A moment bootstrap for the Kondo lattice model on the dimerized chain at n = 1

Spin-½ electrons move on an infinite one-dimensional lattice with sites A and B in each cell. Each site i also has a localized spin ½, labelled i′. Each cell's bonds, with the far end's cell offset in brackets, are of two types:
  α (strong): A–B, with t = 1
  β (weak): B–A(1), with t = 0.5
Each site has two bonds.

  H = −Σ_bonds t T_ij + Σ_sites J_K S_i·S_i′,

with T_ij = Σ_σ (c†_iσ c_jσ + h.c.), q_i = n_i − 1 and S_i the spin at i. Here J_K = 1.5. There is n = 1 electron per site, and e is the ground-state energy per site. Which families of operators raise the lower bound on e most?

Bounds on e are rounded outwards (lower ones down, upper ones up). Gaps and percentages come from the rounded bounds.

For any operators O_a, the matrix ⟨O_a† O_b⟩ is positive semidefinite. The expectation values (moments) of a ground state averaged over the symmetries of H, particle–hole included, obey this. So the least energy of all symmetric moments that do, and that have the given density, is a lower bound, which a sum of squares certifies. Sites are named by position, so B1 is site B of cell 1. The equation of motion
  [c↑(A1), H] = −0.5 c↑(B0) − c↑(B1) + 0.75(S(A1′)·σ c(A1))↑
suggests which O to try, with σ the Pauli matrices.

Positive density matrices on single bonds, kept throughout, give e ≥ −1.73049. At that optimum the amplitudes g = ⟨c†_i↑ c_j↑⟩ around the unprimed orbital of a site have Σg² = 2 × 0.3958² ≈ 0.313, above Pauli's limit ⟨n↑⟩(1 − ⟨n↑⟩) = 0.500 × 0.500 ≈ 0.250. Operators are taken from windows: those of radius 0 to 4, counted in bonds, around the site A0 hold 1, 3, 5, 7 and 9 sites. Taking as O every c_i and c†_i in the largest window gives −1.70299. That optimum has Σg² = 2 × 0.3236² ≈ 0.209. The orbital is empty, spin up, spin down or doubly occupied with probabilities 0.126, 0.374, 0.374 and 0.126, for which Cauchy–Schwarz allows 0.374(√0.126 + √0.126)² ≈ 0.188, so no state has these moments. Adding b_iσ = (2n_i,−σ − 1)c_iσ and S_i′ c_i gives −1.46728. With windows of radius 0, 1, 2, 3 and 4 this bound is −1.73049, −1.48351, −1.46927, −1.46739 and −1.46728.

Upper bounds come from trial states. Uncorrelated sites, filled at random so as to minimize just the on-site terms, have energy −1.125. A Fermi sea among frozen local spins (hardly any net spin) gives e ≤ −1.13501. Matrix-product states of bond dimension 16 and 40 give e ≤ −1.43313 and −1.43330. A gap is the distance from a lower bound to −1.43330, relative to the energy −1.125 + 1.43330 = 0.30830 gained over the uncorrelated sites.

Each round now tries every remaining family and keeps the best. One-site operators fill the window of radius 4, and the others that of radius 3, which has 6 bonds. Here a pair i, j is a bond; a triple i, j, k is any three connected sites; l is two bonds from i. Adjoints and all spin components are included, and an index may be primed. A ground state also has ⟨[H, O]⟩ = 0, which is tried for number-conserving O of low degree whose equation needs no new moments. Trials above a size limit were skipped. Each entry is the rise of the rounded lower bound, in percent of the distance 0.03398 from −1.46728 to the upper bound, and 0 stands for anything under 0.05.
family | new moments at first | round 1 | round 2 | round 3 | round 4 | round 5 | round 6
{n_i, n_i², S_i S_i′, S_i, c†_i c_j} | 161 | 10.4 | 2.2 | 0.7 | 2.5 | 0.7 | 0.6
{c_i c_i, c_i c_j} | 24 | 9.3 | 0.1 | 0 | 1.9 | 0.4 | 0.1
q_i c_j | 50 | 18.3 | 3.2 | 1.4 | 3.9 | kept | kept
S_i c_j | 190 | 65.4 | kept | kept | kept | kept | kept
c†_i c_j c_j | 49 | 16.3 | 3.3 | 1.3 | 1.9 | 1.6 | kept
S_i S_j | 236 | 0 | 1.8 | 0 | 0 | 0 | 0
S_i b_j | 190 | 41.7 | 9.2 | 3.7 | 2.4 | not tried | not tried
c†_i c_j c_k | 189 | 0.1 | 8.8 | 5.3 | kept | kept | kept
c_i c_j c_k | 20 | 0 | 0 | 0 | 0.1 | 0 | 0
S_i c_l | 186 | 2.7 | 17.7 | kept | kept | kept | kept
⟨[H, O]⟩ = 0 | 0 | 0.4 | 0.4 | 0.2 | 1.2 | 0.1 | 0.2
Once S_i c_j is in, the gain from S_i c_l grows from 2.7% to 17.7%. Once S_i c_j is in, the gain from c†_i c_j c_k grows from 0.1% to 8.8%. Most of what S_i b_j offered in round 1 is also supplied by S_i c_j. Most of what q_i c_j offered in round 1 is also supplied by S_i c_j.

In the ladder each row adds to those above it. The last columns are some uncertified means at one optimum. Sums and limits use their unrounded values.
added | moments | largest matrix | seconds for this solve alone | lower bound | gap | S_i·S_i′ | T_ij on α | T_ij on β | Σg² | its Cauchy–Schwarz limit
bonds only | 48 | 10 | <0.1 | −1.73049 | 96% | −0.362 | 1.583 | 1.583 | 0.313 | 0.225
c_i | 54 | 10 | <0.1 | −1.70299 | 87% | −0.488 | 1.294 | 1.294 | 0.209 | 0.188
{b_i, S_i′ c_i} | 94 | 27 | <0.1 | −1.46728 | 11% | −0.539 | 1.045 | 0.544 | 0.087 | 0.154
S_i c_j | 284 | 51 | 0.1 | −1.44506 | 3.8% | −0.520 | 1.087 | 0.486 | 0.089 | 0.174
S_i c_l | 556 | 71 | 0.3 | −1.43904 | 1.9% | −0.525 | 1.079 | 0.447 | 0.085 | 0.173
c†_i c_j c_k | 982 | 101 | 0.9 | −1.43723 | 1.3% | −0.526 | 1.079 | 0.434 | 0.085 | 0.173
q_i c_j | 1120 | 113 | 1 | −1.43590 | 0.84% | −0.527 | 1.080 | 0.425 | 0.084 | 0.173
c†_i c_j c_j | 1274 | 125 | 2 | −1.43537 | 0.67% | −0.527 | 1.080 | 0.420 | 0.084 | 0.173
{n_i, n_i², S_i S_i′, S_i, c†_i c_j} | 1399 | 125 | 2 | −1.43518 | 0.61% | −0.527 | 1.081 | 0.418 | 0.084 | 0.173

From the bound −1.43518 after round 6, leaving out {b_i, S_i′ c_i} costs 0.01826; S_i c_j costs 0.01381; c_i costs 0.00790; S_i c_l costs 0.00260; c†_i c_j c_k costs 0.00246; c†_i c_j c_j costs 0.00048; q_i c_j costs 0.00044; {n_i, n_i², S_i S_i′, S_i, c†_i c_j} costs 0.00019.

Result: −1.43518 ≤ e ≤ −1.43330, a gap of 0.61%. The best mean-field energy found, −1.13501, is too high by 0.29829 to 0.30017.